H₂⁺ at a bond length of 4 in a trap: a moment bootstrap for the energy, and which identities to add

An electron moves around two fixed nuclei on the z axis: A, of charge 1, at z = −2, and B, of charge 1, at z = 2. Its distances are a from A, b from B and r from the origin. A harmonic trap of frequency 0.3 is centred on the origin. E is the ground-state energy. In atomic units, without the constant Coulomb energy between A and B,
  H = −∇²/2 + V, with V = −1/a − 1/b + 9r²/200.
A large variational calculation gives E ≈ −0.585766 (computed). The task is to prove a lower bound without a basis set.

Use the prolate spheroidal coordinates λ = (a + b)/4 and μ = (a − b)/4, and let p = λ² − μ², so that λ ≥ 1, −1 ≤ μ ≤ 1 and V = 9(−1 + λ² + μ²)/50 − λ/p. The lowest state is unique and has no nodes, so it is a function of λ and μ that is even in μ. With Δ = ∇²,
  |∇λ|² = (λ² − 1)/(4p), |∇μ|² = (1 − μ²)/(4p), ∇λ·∇μ = 0, Δλ = λ/(2p), Δμ = −μ/(2p).

Let ψ be the lowest state, ⟨X⟩ the mean of X with weight |ψ|², and g = ∇ ln ψ. For any function f, ⟨f(H − E)⟩ = 0, which after integrating by parts reads
  ⟨f|g|²/2 + f(V − E) − Δf/4⟩ = 0.
For any vector field Y, integrating by parts gives
  ⟨Y·g + div Y/2⟩ = 0,
where div(h∇v) = ∇h·∇v + hΔv. Here Y and ∇f must stay bounded near the charges, have no jumps, and grow at most like a power, so that no boundary term is left. The bootstrap keeps a few of these identities, forgets that they come from a wave function, and allows any probability distribution of the configuration and of g that satisfies them. The bound is the lowest energy of any allowed distribution. An identity that this distribution already satisfies can't improve it alone. One that it violates may not either, if other distributions tie with it. To prove a bound, add the identities with multipliers, so that f and Y become sums. Completing the square in g gives
  ⟨f(V − E) − Δf/4 + div Y/2 − |Y|²/(2f)⟩ ≤ 0, provided that f ≥ 0.
So if the function in these brackets is nowhere negative with E₀ in place of E, then (E − E₀)⟨f⟩ ≥ 0, and E ≥ E₀. “Proved” means that this was verified rigorously for all configurations by Bernstein subdivision. Proved bounds are rounded down, and the gaps and their percentages come from the bounds and E as printed. Limits are for ε → 0⁺, and a vanishing probability can still add to a mean that is large there. The distributions are rounded, so they meet even the kept identities only to within about 3% of their terms.

Each round scans a list of 26 simple identities for single additions, taking each f with its matching Y. It also looks for groups, by adding all the identities up to some degree and, if they gain, dropping the least useful in turn. It sets aside additions that gain too little, are numerically doubtful, or would bring more than 6 new identities or 17 in all. Of the rest it keeps the one with the largest estimate of ln(old gap/new gap)/(n + 1), even if another has a better bound. Here n is the number of identities added, and the gap is to the computed E. Any other additions shown are picked afterwards, and only if their bounds are worse and don't nearly tie. The tests on the distributions also come afterwards, and play no part in the choice.

Start with (1) and (2):
  (1) f = 1: ⟨|g|²⟩/2 + 9⟨−1 + λ² + μ²⟩/50 − ⟨λ/p⟩ − E = 0.
  (2) Y = ∇λ: ⟨∇λ·g⟩ + ⟨λ/p⟩/4 = 0.
With f = 1 and Y = 4.1∇λ, E ≥ −1.78 is proved, which leaves a gap of 1.2 to the computed E.
The allowed distribution with the lowest energy is about this one (computed), which no wave function has:
  probability 1 at λ = 1.131, μ = 1 (on the axis, 0.26 from B), with g = −4.1∇λ

Round 1. Some of the candidate identities, tested on this distribution with E = −1.78:
  (3) Y = λ∇λ: ⟨λ∇λ·g⟩ + 3⟨λ²/p⟩/8 − ⟨1/p⟩/8 = 0.
    Here the left side is −1.16 + 1.72 − 0.45 ≈ 0.11.
  (4) f = μ²: ⟨μ²|g|²⟩/2 − ⟨(1 − μ²)/p⟩/8 + ⟨μ²/p⟩/4 − ⟨λμ²/p⟩ + 9⟨μ²(−1 + λ² + μ²)⟩/50 − E⟨μ²⟩ = 0.
    Here the left side is 2.10 + 0 + 0.90 − 4.05 + 0.23 + 1.78 ≈ 0.96.
  (5) Y = μ²∇λ: ⟨μ²∇λ·g⟩ + ⟨λμ²/p⟩/4 = 0.
    Here the left side is −1.03 + 1.01 ≈ −0.02.
  (6) Y = μ∇μ: ⟨μ∇μ·g⟩ + ⟨1/p⟩/8 − 3⟨μ²/p⟩/8 = 0.
    Here the left side is 0 + 0.45 − 1.34 ≈ −0.89.
  (7) f = λ: ⟨λ|g|²⟩/2 − ⟨λ/p⟩/8 − ⟨λ²/p⟩ + 9⟨λ(−1 + λ² + μ²)⟩/50 − E⟨λ⟩ = 0.
    Here the left side is 2.38 − 0.51 − 4.58 + 0.26 + 2.01 ≈ −0.44.
Adding identities to those kept so far would give (computed):
  (3): E ≥ −1.71
  (4) and (5): E ≥ −1.08
  (6): E ≥ −0.66
  (3) and (7): E ≥ −1.71
  (3) and (6): E ≥ −0.60
Keep (3) and (6). With f = 1 and Y = (1.693 + 0.84λ)∇λ − 1.55μ∇μ, E ≥ −0.6017 is proved, which leaves a gap of 0.016.
The allowed distribution with the lowest energy is about this one (computed), which no wave function has:
  probability 0.72 at λ = 1.379, μ = 0.77 (1.2 from B), with g = −2.85∇λ + 1.19∇μ
  probability 0.28 at λ = 1, μ = 0.76 (between A and B, 0.48 from B), with g = −2.53∇λ + 1.18∇μ

Round 2. Some of the candidate identities, tested on this distribution with E = −0.6017:
  (7) as above.
    Here the left side is 0.80 − 0.18 − 1.71 + 0.30 + 0.77 ≈ −0.02.
  (8) Y = μ³∇μ: ⟨μ³∇μ·g⟩ + 3⟨μ²/p⟩/8 − 5⟨μ⁴/p⟩/8 = 0.
    Here the left side is 0.067 + 0.266 − 0.259 ≈ 0.074.
  (4) as above.
    Here the left side is 0.350 − 0.063 + 0.177 − 0.833 + 0.132 + 0.354 ≈ 0.117.
  (5) as above.
    Here the left side is −0.210 + 0.208 ≈ −0.002.
Adding identities to those kept so far would give (computed):
  (7): no gain (meaning under about 1% of what is left to gain)
  (8): E ≥ −0.5898
  (4) and (5): E ≥ −0.5903
Keep (8). With f = 1 and Y = (1.664 + 0.85λ)∇λ + (0.19μ³ − 1.677μ)∇μ, E ≥ −0.59 is proved, which leaves a gap of 0.0042.
The allowed distribution with the lowest energy is about this one (computed), which no wave function has:
  probability 0.79 at λ = 1.381, μ = 0.59 (1.6 from B), with g = −2.84∇λ + 0.95∇μ
  probability 0.21 at λ = 1, μ = 0.59 (between A and B, 0.82 from B), with g = −2.51∇λ + 0.95∇μ
  probability 0.57ε at λ = 1 + ε, μ = 1 (at B), with g = −2.51∇λ + 1.49∇μ

Round 3. Some of the candidate identities, tested on this distribution with E = −0.59:
  (7) as above.
    Here the left side is 0.72 − 0.16 − 1.57 + 0.26 + 0.77 ≈ 0.02.
  (9) Y = λμ∇μ: ⟨λμ∇μ·g⟩ + ⟨λ/p⟩/8 − 3⟨λμ²/p⟩/8 = 0.
    Here the left side is 0.093 + 0.163 − 0.240 ≈ 0.016.
  (10) Y = μ⁵∇μ: ⟨μ⁵∇μ·g⟩ + 5⟨μ⁴/p⟩/8 − 7⟨μ⁶/p⟩/8 = 0.
    Here the left side is 0.009 + 0.241 − 0.280 ≈ −0.030.
Adding identities to those kept so far would give (computed):
  (7): no gain
  (9): no gain
  (10): E ≥ −0.5874
Keep (10). With f = 1 and Y = (1.6598 + 0.85λ)∇λ + (−1.711μ + 0.316μ³ − 0.1μ⁵)∇μ, E ≥ −0.58739 is proved, which leaves a gap of 0.0016.
The allowed distribution with the lowest energy is about this one (computed), which no wave function has:
  probability 0.833 at λ = 1.381, μ = 0.43 (1.9 from B), with g = −2.83∇λ + 0.71∇μ
  probability 0.1 at λ = 1, μ = 0.9 (between A and B, 0.20 from B), with g = −2.51∇λ + 1.37∇μ
  probability 0.054 at λ = 1, μ = 0.42 (between A and B, 1.2 from B), with g = −2.51∇λ + 0.7∇μ
  probability 0.013 at λ = 1.38, μ = 0.9 (0.96 from B), with g = −2.83∇λ + 1.37∇μ

Round 4. Some of the candidate identities, tested on this distribution with E = −0.58739:
  (9) as above.
    Here the left side is 0.077 + 0.160 − 0.215 ≈ 0.022.
  (11) f = λ²: ⟨λ²|g|²⟩/2 − ⟨(λ² − 1)/p⟩/8 − ⟨λ²/p⟩/4 − ⟨λ³/p⟩ + 9⟨λ²(−1 + λ² + μ²)⟩/50 − E⟨λ²⟩ = 0.
    Here the left side is 0.93 − 0.06 − 0.38 − 1.90 + 0.34 + 1.04 ≈ −0.03.
  (12) Y = λ²∇λ: ⟨λ²∇λ·g⟩ + ⟨λ³/p⟩/2 − ⟨λ/p⟩/4 = 0.
    Here the left side is −0.607 + 0.948 − 0.319 ≈ 0.022.
  (5) as above.
    Here the left side is −0.064 + 0.144 ≈ 0.080.
Adding identities to those kept so far would give (computed):
  (9): no gain
  (11) and (12): E ≥ −0.58644
  (5): no gain
Keep (11) and (12). Leaving one of them out would give, for example (computed):
  (11) alone: no gain
With f = 1 + 0.0041λ² and Y = (1.7465 + 0.7λ + 0.08λ²)∇λ + (−1.714μ + 0.312μ³ − 0.1μ⁵)∇μ, E ≥ −0.58646 is proved, which leaves a gap of 0.00069.
The allowed distribution with the lowest energy is about this one (computed), which no wave function has:
  probability 0.5201 at λ = 1.37, μ = 0.9 (0.94 from B), with g = −2.83∇λ + 1.36∇μ
  probability 0.45 at λ = 1, μ = 0.43 (between A and B, 1.1 from B), with g = −2.52∇λ + 0.71∇μ
  probability 0.029 at λ = 1.176, μ = 0.88 (0.59 from B), with g = −2.67∇λ + 1.34∇μ
  probability 0.0009 at λ = 5, μ = 1 (on the axis, 8.0 from B), with g = −6.57∇λ + 1.4∇μ

Round 5. Some of the candidate identities, tested on this distribution with E = −0.58646:
  (13) Y = λ²μ∇μ: ⟨λ²μ∇μ·g⟩ + ⟨λ²/p⟩/8 − 3⟨λ²μ²/p⟩/8 = 0.
    Here the left side is 0.092 + 0.192 − 0.336 ≈ −0.052.
  (7) as above.
    Here the left side is 0.69 − 0.16 − 1.53 + 0.26 + 0.70 ≈ −0.04.
  (4) as above.
    Here the left side is 0.389 − 0.069 + 0.133 − 0.687 + 0.139 + 0.310 ≈ 0.215.
  (5) as above.
    Here the left side is −0.256 + 0.172 ≈ −0.084.
  (9) as above.
    Here the left side is 0.077 + 0.160 − 0.257 ≈ −0.020.
  (14) f = λμ²: ⟨λμ²|g|²⟩/2 − ⟨λ(1 − μ²)/p⟩/8 + ⟨λμ²/p⟩/8 − ⟨λ²μ²/p⟩ + 9⟨λμ²(−1 + λ² + μ²)⟩/50 − E⟨λμ²⟩ = 0.
    Here the left side is 0.545 − 0.074 + 0.086 − 0.895 + 0.204 + 0.405 ≈ 0.271.
  (15) Y = λμ²∇λ: ⟨λμ²∇λ·g⟩ + 3⟨λ²μ²/p⟩/8 − ⟨μ²/p⟩/8 = 0.
    Here the left side is −0.354 + 0.336 − 0.067 ≈ −0.085.
Adding identities to those kept so far would give (computed):
  (13): E ≥ −0.58613
  (7): E ≥ −0.58614
  (4) and (5): E ≥ −0.58614
  (9): E ≥ −0.58614
  (14) and (15): E ≥ −0.58617
Keep (13). With f = 1 + 0.0045λ² and Y = (1.74808 + 0.6973λ + 0.083λ²)∇λ + (−1.7078μ − 0.007λ²μ + 0.316μ³ − 0.1μ⁵)∇μ, E ≥ −0.58614 is proved, which leaves a gap of 0.00037.
The allowed distribution with the lowest energy is about this one (computed), which no wave function has:
  probability 0.48 at λ = 1.106, μ = 0.42 (1.4 from B), with g = −2.61∇λ + 0.69∇μ
  probability 0.19 at λ = 1.11, μ = 0.9 (0.42 from B), with g = −2.61∇λ + 1.37∇μ
  probability 0.19 at λ = 1.578, μ = 0.44 (2.3 from B), with g = −3.02∇λ + 0.73∇μ
  probability 0.14 at λ = 1.575, μ = 0.9 (1.4 from B), with g = −3.02∇λ + 1.37∇μ

Round 6. Some of the candidate identities, tested on this distribution with E = −0.58614:
  (5) as above.
    Here the left side is −0.161 + 0.157 ≈ −0.004.
  (16) f = λ³: ⟨λ³|g|²⟩/2 − 3⟨λ(λ² − 1)/p⟩/8 − 3⟨λ³/p⟩/8 − ⟨λ⁴/p⟩ + 9⟨λ³(−1 + λ² + μ²)⟩/50 − E⟨λ³⟩ = 0.
    Here the left side is 1.43 − 0.23 − 0.71 − 2.40 + 0.55 + 1.29 ≈ −0.07.
  (17) Y = λμ³∇μ: ⟨λμ³∇μ·g⟩ + 3⟨λμ²/p⟩/8 − 5⟨λμ⁴/p⟩/8 = 0.
    Here the left side is 0.037 + 0.235 − 0.272 ≈ 0.000.
  (18) f = λμ⁴: ⟨λμ⁴|g|²⟩/2 − 3⟨λμ²(1 − μ²)/p⟩/4 + 3⟨λμ⁴/p⟩/8 − ⟨λ²μ⁴/p⟩ + 9⟨λμ⁴(−1 + λ² + μ²)⟩/50 − E⟨λμ⁴⟩ = 0.
    Here the left side is 0.242 − 0.143 + 0.163 − 0.525 + 0.090 + 0.182 ≈ 0.009.
  (19) f = μ⁶: ⟨μ⁶|g|²⟩/2 − 15⟨μ⁴(1 − μ²)/p⟩/8 + 3⟨μ⁶/p⟩/4 − ⟨λμ⁶/p⟩ + 9⟨μ⁶(−1 + λ² + μ²)⟩/50 − E⟨μ⁶⟩ = 0.
    Here the left side is 0.137 − 0.152 + 0.215 − 0.339 + 0.050 + 0.105 ≈ 0.016.
  (9) as above.
    Here the left side is 0.076 + 0.159 − 0.235 ≈ 0.000.
  (20) Y = μ⁶∇λ: ⟨μ⁶∇λ·g⟩ + ⟨λμ⁶/p⟩/4 = 0.
    Here the left side is −0.0871 + 0.0849 ≈ −0.0022.
  (7) as above.
    Here the left side is 0.70 − 0.16 − 1.53 + 0.26 + 0.74 ≈ 0.01.
  (4) as above.
    Here the left side is 0.253 − 0.068 + 0.132 − 0.626 + 0.093 + 0.228 ≈ 0.012.
Adding identities to those kept so far would give (computed):
  (9): no gain
  (5), (16), (17), (18), (19) and (20): E ≥ −0.58585
  (7): no gain
  (4) and (5): no gain
Keep (5), (16), (17), (18), (19) and (20). Leaving one of them out would give, for example (computed):
  (5), (16), (17), (18) and (19) alone: E ≥ −0.58606
  (5), (16), (17), (18) and (20) alone: E ≥ −0.58611
With f = 1 − 0.00618λ² + 0.0013λ³ − 0.0035λμ⁴ + 0.028μ⁶ and Y = (1.733821 + 0.7108λ + 0.0487λ² − 0.0134μ² + 0.09μ⁶)∇λ + (−1.69408μ − 0.003λ²μ + 0.4062μ³ − 0.065λμ³ − 0.0697μ⁵)∇μ, E ≥ −0.585852 is proved, which leaves a gap of 0.000086.

Round 7. Some of the candidate identities:
  (21) f = μ⁴: ⟨μ⁴|g|²⟩/2 − 3⟨μ²(1 − μ²)/p⟩/4 + ⟨μ⁴/p⟩/2 − ⟨λμ⁴/p⟩ + 9⟨μ⁴(−1 + λ² + μ²)⟩/50 − E⟨μ⁴⟩ = 0.
  (22) Y = μ⁴∇λ: ⟨μ⁴∇λ·g⟩ + ⟨λμ⁴/p⟩/4 = 0.
Adding identities to those kept so far would give (computed):
  (21) and (22): E ≥ −0.585827
  (7): E ≥ −0.585841
  (14) and (15): E ≥ −0.585846
  (4): no gain
  (9): E ≥ −0.585847
Keep (21) and (22). Leaving one of them out would give, for example (computed):
  (21) alone: no gain
  (22) alone: E ≥ −0.585843
With f = 1 − 0.00672λ² + 0.0014λ³ − 0.024μ⁴ + 0.0002λμ⁴ + 0.0273μ⁶ and Y = (1.74497 + 0.7053λ + 0.0487λ² − 0.011μ² − 0.075μ⁴ + 0.09μ⁶)∇λ + (−1.74295μ + 0.032λ²μ + 0.3655μ³ − 0.062λμ³ − 0.0435μ⁵)∇μ, E ≥ −0.58583 is proved, which leaves a gap of 0.000064.

With 17 identities, the gap is 0.0054% of the first one.